Pairing the squares of a quadratic Hamiltonian

A particle in the plane has coordinates x, y and momenta p, q, with [x, p] = [y, q] = i. Find the lowest energy E₀ of H = (−y + p + q)² + (q − x)² + (x + 2y + q)² + (3y − p)².

E₀ is rounded down, and the product state's energy is rounded up. Percentages come from the rounded numbers as printed.

Number the squared operators in order, with [Lⱼ, Lₖ] = icⱼₖ. Then Lⱼ² + Lₖ² ≥ |cⱼₖ|, the difference being (Lⱼ ± iLₖ)†(Lⱼ ± iLₖ). The pairings give
  c₁₂ = 1 − 1 = 0 and c₃₄ = −1 − 3 = −4: H ≥ 4
  c₁₃ = −1 − 1 − 2 = −4 and c₄₂ = −1 + 3 = 2: H ≥ 6
  c₁₄ = −3 and c₂₃ = −2: H ≥ 5

Rotating L₂, L₃ and L₄ keeps H, and turns the first pairing's bound into n·(e ± b) for any unit vector n, where e and b are the two columns above. A rotation of all four makes two pairs that commute with each other, so the best n is sharp. Here e + b = (−4, −2, −5) and e − b = (4, −6, −1), with squared lengths 45 and 53. So E₀ = √53 > 7.280.

With symmetrized products, H = 2x² + 4xy + 14y² − 8yp + 2yq + 2p² + 2pq + 3q². The best centred product state has √(2·2) + √(14·3 − 1²) = 2 + √41 < 8.404, which is 15% too high, while the best plain pairing, 6, is 18% too low.